Rotating before bounding: the Majorana–Hubbard model on a graph of six sites and seven bonds

The γᵢ are Hermitian, with γᵢγⱼ + γⱼγᵢ = 2δᵢⱼ, and act on 8 states, of both fermion parities. A string is a Hermitian product such as iγ₁γ₂, and squares to 1. Enclose the lowest eigenvalue E₀ of
  (a) H = iγ₁γ₂ − 2iγ₁γ₃ − 2iγ₂γ₄ + iγ₃γ₄ − 2iγ₃γ₅ − 2iγ₄γ₅ − 2iγ₅γ₆ − 2γ₁γ₂γ₃γ₄
  (b) H = iγ₁γ₂ + iγ₁γ₃ + iγ₂γ₄ + iγ₃γ₄ + iγ₃γ₅ + iγ₄γ₅ + iγ₅γ₆ + 2γ₁γ₂γ₃γ₄

Bounds, including intermediate ones, are rounded outwards (lower ones down, upper ones up). Percentages come from the rounded numbers as printed.

(a) A sum Σ aP of mutually anticommuting strings squares to Σ a², so it is at least −√(Σ a²). Splitting the terms into such groups,
  iγ₁γ₂ − 2iγ₁γ₃ ≥ −√(1 + 4) = −√5
  −2iγ₂γ₄ + iγ₃γ₄ ≥ −√(4 + 1) = −√5
  −2iγ₃γ₅ − 2iγ₄γ₅ − 2iγ₅γ₆ ≥ −√(4 + 4 + 4) = −2√3
  −2γ₁γ₂γ₃γ₄ ≥ −2
and E₀ ≥ −2 − 2√3 − 2√5 ≥ −9.9363.

A unitary U = exp(iθG/2) keeps the spectrum but changes this bound, so G and θ can be chosen to improve it. A string P that anticommutes with G becomes U†PU = cP + i·sPG, where c = cos θ and s = sin θ. G = iγ₂γ₃ with c = 0.6, s = −0.8 sends
  iγ₁γ₂ → (3i/5)γ₁γ₂ + (4i/5)γ₁γ₃, −2iγ₁γ₃ → −(6i/5)γ₁γ₃ + (8i/5)γ₁γ₂, −2iγ₂γ₄ → −(6i/5)γ₂γ₄ − (8i/5)γ₃γ₄, iγ₃γ₄ → (3i/5)γ₃γ₄ − (4i/5)γ₂γ₄, −2iγ₃γ₅ → −(6i/5)γ₃γ₅ + (8i/5)γ₂γ₅
and gives H′ = (11i/5)γ₁γ₂ − (2i/5)γ₁γ₃ − 2iγ₂γ₄ − iγ₃γ₄ − (6i/5)γ₃γ₅ + (8i/5)γ₂γ₅ − 2iγ₄γ₅ − 2iγ₅γ₆ − 2γ₁γ₂γ₃γ₄.
G = γ₁γ₂γ₄γ₅ with c = 0.6, s = −0.8 sends
  −(2i/5)γ₁γ₃ → −(6i/25)γ₁γ₃ − 0.32γ₂γ₃γ₄γ₅, −iγ₃γ₄ → −(3i/5)γ₃γ₄ − 0.8γ₁γ₂γ₃γ₅, −(6i/5)γ₃γ₅ → −(18i/25)γ₃γ₅ + 0.96γ₁γ₂γ₃γ₄, −2iγ₅γ₆ → −(6i/5)γ₅γ₆ + 1.6γ₁γ₂γ₄γ₆, −2γ₁γ₂γ₃γ₄ → −1.2γ₁γ₂γ₃γ₄ − (8i/5)γ₃γ₅
and gives H″ = (11i/5)γ₁γ₂ − (6i/25)γ₁γ₃ − 0.32γ₂γ₃γ₄γ₅ − 2iγ₂γ₄ − (3i/5)γ₃γ₄ − 0.8γ₁γ₂γ₃γ₅ − (58i/25)γ₃γ₅ − 0.24γ₁γ₂γ₃γ₄ + (8i/5)γ₂γ₅ − 2iγ₄γ₅ − (6i/5)γ₅γ₆ + 1.6γ₁γ₂γ₄γ₆.

Grouping again,
  (11i/5)γ₁γ₂ − 2iγ₂γ₄ ≥ −2.974
  −(6i/25)γ₁γ₃ − (3i/5)γ₃γ₄ + 1.6γ₁γ₂γ₄γ₆ ≥ −1.726
  −0.24γ₁γ₂γ₃γ₄ − 0.8γ₁γ₂γ₃γ₅ − 0.32γ₂γ₃γ₄γ₅ ≥ −0.895
  (8i/5)γ₂γ₅ − (58i/25)γ₃γ₅ − 2iγ₄γ₅ − (6i/5)γ₅γ₆ ≥ −3.659
so E₀ ≥ −9.254.

For an upper bound, use the original H and start from the state with iγ₁γ₃ = iγ₂γ₄ = iγ₅γ₆ = 1. Apply U in turn for
  G = iγ₂γ₅, c₁ = 24/25, s₁ = −7/25
  G = iγ₁γ₅, c₂ = 24/25, s₂ = −7/25
Only products of the fixed strings have nonzero means in the starting state, so ⟨iγ₁γ₂⟩ = ⟨iγ₃γ₄⟩ = 0, ⟨iγ₁γ₃⟩ = c₂ = 24/25, ⟨iγ₂γ₄⟩ = c₁ = 24/25, ⟨iγ₃γ₅⟩ = −s₂ = 7/25, ⟨iγ₄γ₅⟩ = −s₁c₂ = 168/625, ⟨iγ₅γ₆⟩ = ⟨γ₁γ₂γ₃γ₄⟩ = c₁c₂ = 576/625. This gives ⟨H⟩ = −2·(24/25) − 2·(24/25) − 2·(7/25) − 2·(168/625) − 2·(576/625) − 2·(576/625) = −8.624.

Hence −9.254 ≤ E₀ ≤ −8.624, a gap of 7.3% of the trial energy's depth below the spectrum's mean (at 0). Numerically (uncertified) E₀ ≈ −8.6499, so the lower bound has 96% of the slack.

(b) Grouping the terms,
  iγ₁γ₂ + iγ₁γ₃ ≥ −√(1 + 1) = −√2
  iγ₂γ₄ + iγ₃γ₄ ≥ −√(1 + 1) = −√2
  2γ₁γ₂γ₃γ₄ + iγ₃γ₅ + iγ₄γ₅ ≥ −√(4 + 1 + 1) = −√6
  iγ₅γ₆ ≥ −1
and E₀ ≥ −1 − 2√2 − √6 ≥ −6.2780.

G = iγ₂γ₃ with c = 0.6, s = −0.8 sends
  iγ₁γ₂ → (3i/5)γ₁γ₂ + (4i/5)γ₁γ₃, iγ₁γ₃ → (3i/5)γ₁γ₃ − (4i/5)γ₁γ₂, iγ₂γ₄ → (3i/5)γ₂γ₄ + (4i/5)γ₃γ₄, iγ₃γ₄ → (3i/5)γ₃γ₄ − (4i/5)γ₂γ₄, iγ₃γ₅ → (3i/5)γ₃γ₅ − (4i/5)γ₂γ₅
and gives H′ = −(i/5)γ₁γ₂ + (7i/5)γ₁γ₃ − (i/5)γ₂γ₄ + (7i/5)γ₃γ₄ + (3i/5)γ₃γ₅ − (4i/5)γ₂γ₅ + iγ₄γ₅ + iγ₅γ₆ + 2γ₁γ₂γ₃γ₄.

Grouping again,
  −(i/5)γ₁γ₂ − (i/5)γ₂γ₄ ≥ −0.283
  (7i/5)γ₁γ₃ + (7i/5)γ₃γ₄ ≥ −1.98
  2γ₁γ₂γ₃γ₄ − (4i/5)γ₂γ₅ + (3i/5)γ₃γ₅ + iγ₄γ₅ ≥ −2.45
  iγ₅γ₆ ≥ −1
so E₀ ≥ −5.713.

For an upper bound, use the original H and start from the state with iγ₁γ₂ = iγ₃γ₄ = iγ₅γ₆ = −1. Apply U in turn for
  G = iγ₃γ₆, c₁ = 24/25, s₁ = 7/25
  G = iγ₄γ₆, c₂ = 24/25, s₂ = 7/25
Then ⟨iγ₁γ₂⟩ = −1, ⟨iγ₁γ₃⟩ = ⟨iγ₂γ₄⟩ = 0, ⟨iγ₃γ₄⟩ = ⟨iγ₅γ₆⟩ = ⟨γ₁γ₂γ₃γ₄⟩ = −c₁c₂ = −576/625, ⟨iγ₃γ₅⟩ = −s₁ = −7/25, ⟨iγ₄γ₅⟩ = −c₁s₂ = −168/625. This gives ⟨H⟩ = −1 − 576/625 − 7/25 − 168/625 − 576/625 + 2·(−576/625) = −5.2352.

Hence −5.713 ≤ E₀ ≤ −5.2352, a gap of 9.1% of the trial energy's depth below the spectrum's mean (at 0). Numerically E₀ ≈ −5.2582, so the lower bound has 95% of the slack.